Keeping one direction of a positive remainder for a quartic-plus-sextic potential in five dimensions

(a) A particle in five dimensions has H = −∇² + V with V = r⁶/4 + r⁴ (ħ²/2m = 1). E₀ is its lowest energy. Compare V with a solvable potential, then improve that bound by the Cauchy–Schwarz inequality.
(b) As in (a), with V = r⁶/4 + 2r⁴.

Bounds are rounded outwards (lower ones down, upper ones up). Percentages come from the rounded numbers as printed.

(a) The ground state has no node, so work among radial states. Here ∇²ψ = ψ″ + 4ψ′/r, with weight r⁴.

With the harmonic potential V₀ = 25r²/4, H₀ has levels eₙ = (5/2)(4n + 5). It has φ = e^(−5r²/4) at energy e₀ = 25/2 and a gap Δ = 10 above it. The remainder P = V − V₀ + 33/5 is nonnegative,
  V − V₀ + 33/5 = r⁶/4 + r⁴ − 25r²/4 + 33/5 = (1/4)r²(r² − 2)² + 2(r² − 29/16)² + 19/640 ≥ 0
and dropping it gives E₀ ≥ 25/2 − 33/5 = 59/10.

Keep instead P ≥ |Pφ⟩⟨Pφ|/⟨P⟩ and H₀ ≥ e₀ + Δ(1 − |φ⟩⟨φ|). Their sum exceeds e₀ by at least the lower eigenvalue δ of a 2 × 2 matrix on the span of φ and Pφ, with trace Δ + ⟨P²⟩/⟨P⟩ and determinant Δ⟨P⟩. Averaging over the normalized φ², ⟨rⁿ⁺²⟩/⟨rⁿ⟩ = (n + 5)/5, so ⟨r²⟩ = 1, ⟨r⁴⟩ = 7/5, ⟨r⁶⟩ = 63/25, ⟨r⁸⟩ = 693/125, ⟨r¹⁰⟩ = 9009/625 and ⟨r¹²⟩ = 27027/625. Then
  ⟨P⟩ = ⟨r⁶/4 + r⁴ − 25r²/4 + 33/5⟩ = 63/100 + 7/5 − 25/4 + 33/5 = 119/50
  ⟨P²⟩ = ⟨r¹²/16 + r¹⁰/2 − 17r⁸/8 − 46r⁶/5 + 4181r⁴/80 − 165r²/2 + 1089/25⟩ = 27027/10000 + 9009/1250 − 11781/1000 − 2898/125 + 29267/400 − 165/2 + 1089/25 = 22931/2500
  trace = 10 + (22931/2500)/(119/50) = 82431/5950 and determinant = 119/5
so E₀ ≥ 59/10 + δ = 59/10 + 82431/11900 − √((82431/11900)² − 119/5) > 7.909. From above, φ itself gives E₀ ≤ 59/10 + 119/50 = 207/25 = 8.28.

Take ψ = (1 + r²)φ with φ = e^(−3r²/2), so that ψ′/φ = −3r³ − r. Averaging over the normalized φ², ⟨rⁿ⁺²⟩/⟨rⁿ⟩ = (n + 5)/6, so ⟨r²⟩ = 5/6, ⟨r⁴⟩ = 35/36, ⟨r⁶⟩ = 35/24, ⟨r⁸⟩ = 385/144 and ⟨r¹⁰⟩ = 5005/864. Then
  norm = ⟨r⁴ + 2r² + 1⟩ = 35/36 + 5/3 + 1 = 131/36
  kinetic = ⟨9r⁶ + 6r⁴ + r²⟩ = 105/8 + 35/6 + 5/6 = 475/24
  potential = ⟨r¹⁰/4 + 3r⁸/2 + 9r⁶/4 + r⁴⟩ = 5005/3456 + 385/96 + 105/32 + 35/36 = 33565/3456
and E₀ ≤ (475/24 + 33565/3456)/(131/36) < 8.108.

So 7.909 ≤ E₀ ≤ 8.108, a gap of 2.5% of the zero-point energy. Numerically (uncertified) E₀ ≈ 8.0756. On the same scale the lower bounds 5.900 and 7.909 miss it by 27% and 2.1%, and the upper bounds 8.280 and 8.108 by 2.5% and 0.40%. The projection recovers 92% of what dropping P lost.

(b) With the harmonic potential V₀ = 9r², H₀ has levels eₙ = 3(4n + 5). It has φ = e^(−3r²/2) at energy e₀ = 15 and a gap Δ = 12 above it. The remainder P = V − V₀ + 25/3 is nonnegative,
  V − V₀ + 25/3 = r⁶/4 + 2r⁴ − 9r² + 25/3 = (1/4)r²(r² − 2)² + 3(r² − 5/3)² ≥ 0
and dropping it gives E₀ ≥ 15 − 25/3 = 20/3.

Averaging over the normalized φ², ⟨rⁿ⁺²⟩/⟨rⁿ⟩ = (n + 5)/6, so ⟨r²⟩ = 5/6, ⟨r⁴⟩ = 35/36, ⟨r⁶⟩ = 35/24, ⟨r⁸⟩ = 385/144, ⟨r¹⁰⟩ = 5005/864 and ⟨r¹²⟩ = 25025/1728. Then
  ⟨P⟩ = ⟨r⁶/4 + 2r⁴ − 9r² + 25/3⟩ = 35/96 + 35/18 − 15/2 + 25/3 = 905/288
  ⟨P²⟩ = ⟨r¹²/16 + r¹⁰ − r⁸/2 − 191r⁶/6 + 343r⁴/3 − 150r² + 625/9⟩ = 25025/27648 + 5005/864 − 385/288 − 6685/144 + 12005/108 − 125 + 625/9 = 44665/3072
  trace = 12 + (44665/3072)/(905/288) = 96303/5792 and determinant = 905/24
so E₀ ≥ 20/3 + δ = 20/3 + 96303/11584 − √((96303/11584)² − 905/24) > 9.376. From above, φ itself gives E₀ ≤ 20/3 + 905/288 = 2825/288 < 9.810.

Take ψ = (1 + r²)φ with φ = e^(−7r²/4), so that ψ′/φ = −7r³/2 − 3r/2. Averaging over the normalized φ², ⟨rⁿ⁺²⟩/⟨rⁿ⟩ = (n + 5)/7, so ⟨r²⟩ = 5/7, ⟨r⁴⟩ = 5/7, ⟨r⁶⟩ = 45/49, ⟨r⁸⟩ = 495/343 and ⟨r¹⁰⟩ = 6435/2401. Then
  norm = ⟨r⁴ + 2r² + 1⟩ = 5/7 + 10/7 + 1 = 22/7
  kinetic = ⟨49r⁶/4 + 21r⁴/2 + 9r²/4⟩ = 45/4 + 15/2 + 45/28 = 285/14
  potential = ⟨r¹⁰/4 + 5r⁸/2 + 17r⁶/4 + 2r⁴⟩ = 6435/9604 + 2475/686 + 765/196 + 10/7 = 46145/4802
and E₀ ≤ (285/14 + 46145/4802)/(22/7) = 35975/3773 < 9.535.

So 9.376 ≤ E₀ ≤ 9.535, a gap of 1.7% of the zero-point energy. Numerically (uncertified) E₀ ≈ 9.5190. On the same scale the lower bounds 6.666 and 9.376 miss it by 30% and 1.5%, and the upper bounds 9.810 and 9.535 by 3.1% and 0.17%. The projection recovers 95% of what dropping P lost.